Relaxation rate of a facilitated spin chain with additive rates

In equilibrium the sites of an infinite chain independently hold 0 or 1, with probabilities 1/2 and 1/2. Site i is redrawn at a rate equal to the number of the sets {i − 2, i − 1}, {i − 2, i + 2}, {i − 1, i + 1} and {i + 1, i + 2} that hold only 1's. Bound the generator's gap Δ.

All bounds are rounded outwards (lower ones down, upper ones up). The percentage width comes from the printed bounds.

Minus the generator is H = Σhᵢ, where hᵢ = g(1 − average over site i), and the rate g depends on the context, which is written with a dot for that site. A site with 11 on its right is always mobile, so that string can spread to free any site, and only constants are invariant.

On 2 free sites (in parentheses) between fixed ones, the slowest blocks of H are
00(00,01,10,11)11 (and 3 more with this spectrum): [[1,−1,0,0], [−1,2,0,−1], [0,0,2,−2], [0,−1,−2,3]]/2, characteristic polynomial x(4x³ − 16x² + 17x − 4), eigenvalues 0, 0.329, 1.26, 2.41
00(01,10,11)10 (and 1 more with this spectrum): [[1,0,−1], [0,1,−1], [−1,−1,2]]/2, eigenvalues 0, 1/2, 3/2
01(00,01,10,11)11 (and 1 more with this spectrum): [[1,−1,0,0], [−1,2,0,−1], [0,0,2,−2], [0,−1,−2,3]], characteristic polynomial x(x³ − 8x² + 17x − 8), eigenvalues 0, 0.657, 2.53, 4.81
01(01,10,11)10: [[1,0,−1], [0,1,−1], [−1,−1,2]], eigenvalues 0, 1, 3
10(00,01,10,11)11 (and 1 more with this spectrum): [[2,−1,−1,0], [−1,3,0,−2], [−1,0,3,−2], [0,−2,−2,4]]/2, characteristic polynomial x(2x − 3)(2x² − 9x + 8), eigenvalues 0, (9 − √17)/4, 3/2, (9 + √17)/4

On 3 free sites, the slowest blocks of H are
00(000,001,010,011,100,101,110,111)11 (and 1 more with this spectrum): [[1,−1,0,0,0,0,0,0], [−1,2,0,−1,0,0,0,0], [0,0,2,−2,0,0,0,0], [0,−1,−2,4,0,0,0,−1], [0,0,0,0,2,−2,0,0], [0,0,0,0,−2,4,0,−2], [0,0,0,0,0,0,4,−4], [0,0,0,−1,0,−2,−4,7]]/2, characteristic polynomial x(8x⁷ − 104x⁶ + 504x⁵ − 1168x⁴ + 1366x³ − 786x² + 199x − 16), eigenvalues 0, 0.145, 0.408, 0.750, 1.27, …
00(001,010,011,101,110,111)10 (and 2 more with this spectrum): [[1,0,−1,0,0,0], [0,1,−1,0,0,0], [−1,−1,3,0,0,−1], [0,0,0,2,0,−2], [0,0,0,0,2,−2], [0,0,−1,−2,−2,5]]/2, characteristic polynomial x(2x − 1)(x − 1)(2x³ − 11x² + 15x − 3), eigenvalues 0, 0.241, 1/2, 1, 1.80, …
00(011,100,101,110,111)01 (and 1 more with this spectrum): [[1,0,0,0,−1], [0,1,−1,0,0], [0,−1,2,0,−1], [0,0,0,2,−2], [−1,0,−1,−2,4]]/2, characteristic polynomial x(8x⁴ − 40x³ + 60x² − 32x + 5), eigenvalues 0, 0.269, 0.652, 1.27, 2.81

Upper bounds. A test function Σₓe^(ikx)uₓ gives Δ ≤ f/S, its Dirichlet form over its variance, per site. Below, [w] is 1 where the string w occurs and 0 elsewhere. For u = [000000] at k = 0, f sums probability × rate × |change|² over one direction of each move that contributes: 00000(1→0)11 1/256 × 1/2 × 1; 11(1→0)00000 1/256 × 1/2 × 1. S is the Fourier sum of the covariances at all distances. The best few distinct bounds from each length of string, with k the best multiple of π/2 or π/3 for each u:
u | mean | covariance at distance 0, 1, … | k | S | f | Δ ≤
[0] | 1/2 | 1/4 | 0 | 1/4 | 1/4 | 1
[00] | 1/4 | 3/16, 1/16 | 0 | 5/16 | 5/32 | 1/2
[01] | 1/4 | 3/16, −1/16 | π | 5/16 | 11/32 | 11/10
[000] | 1/8 | 7/64, 3/64, 1/64 | 0 | 15/64 | 3/64 | 1/5
[001] | 1/8 | 7/64, −1/64, −1/64 | π/2 | 9/64 | 7/64 | 7/9
[0000] | 1/16 | 15/256, 7/256, 3/256, 1/256 | 0 | 37/256 | 1/64 | 4/37
[00000] | 1/32 | 31/1024, 15/1024, 7/1024, 3/1024, … | 0 | 83/1024 | 1/128 | 8/83
[000000] | 1/64 | 63/4096, 31/4096, 15/4096, 7/4096, … | 0 | 177/4096 | 1/256 | 16/177
Optimizing u on 2, 3, 7, 9 sites (2, 4, 64, 256 parameters, 0.5 s) gives Δ ≤ 1/2, 0.185, 0.0625, 0.0533 at k = 0.

Lower bounds. Let εₘ be the least nonzero level of m consecutive terms with the worst fixed boundary. Terms more than 2 apart commute, so their products are ≥ 0, and ‖h‖ ≤ 4. Squaring the block and adding its translates, as Knabe did, then gives Δ ≥ (mεₘ − 2² × 4)/(m − 2), which no length below makes positive. More flexibly, a semidefinite program makes Σᵢⱼhᵢhⱼ/(m − |i − j|) − γΣhᵢ/m + Y⊗1 − 1⊗Y ≥ 0 on the block, where Y acts on the excited states of m − 1 terms, within each class of strings that they connect. Over all translates Y cancels and only distant products are missing, so H² ≥ γH and Δ ≥ γ.
m | largest matrix | εₘ ≥ | that boundary | unknowns in Y | γ | seconds
3 | 8 | 0.1448 | 00…11 | 63 | fails (≈ −0.73) | 0.04
4 | 16 | 0.0883 | 00…11 | 325 | fails (≈ −0.23) | 0.1
5 | 32 | 0.0627 | 00…11 | 1530 | fails (≈ −0.013) | 2
6 | 64 | 0.0492 | 00…11 | 6765 | 0.00946 | 61
7 | 128 | 0.0409 | 00…11 | – | not run | 0.1
8 | 256 | 0.0355 | 00…11 | – | not run | 0.5

What mattered at m = 6. Each version of that inequality is limited by a worst block state (uncertified), whose products at distance 0, 1, … add up to about the best γ, in units of its energy. With Y = 0 it has 12, 13, 25, 25, 13, 12% of its energy on successive terms (averaged over degenerate states), whereas Y forces equal shares.
version | % of its energy in the leading contexts | products by distance | γ
Y = 0 | 00·11: 31, 11·00: 31, 01·11: 7, 11·10: 7, the rest: 24 | 1.430, −0.652, −1.274, 0.142, 0.008, 0.001 | none
no products beyond distance 2 | 00·11: 13, 11·00: 13, 10·01: 13, 01·10: 12, the rest: 49 | 1.611, −0.767, −1.084 | none
full | 00·11: 37, 11·00: 37, 10·01: 5, 01·11: 4, the rest: 17 | 1.2110, −0.5532, −0.7214, 0.0663, 0.0059, 0.0009 | 0.00946

So 0.00946 ≤ Δ ≤ 0.0533, a width of 82% of the upper bound.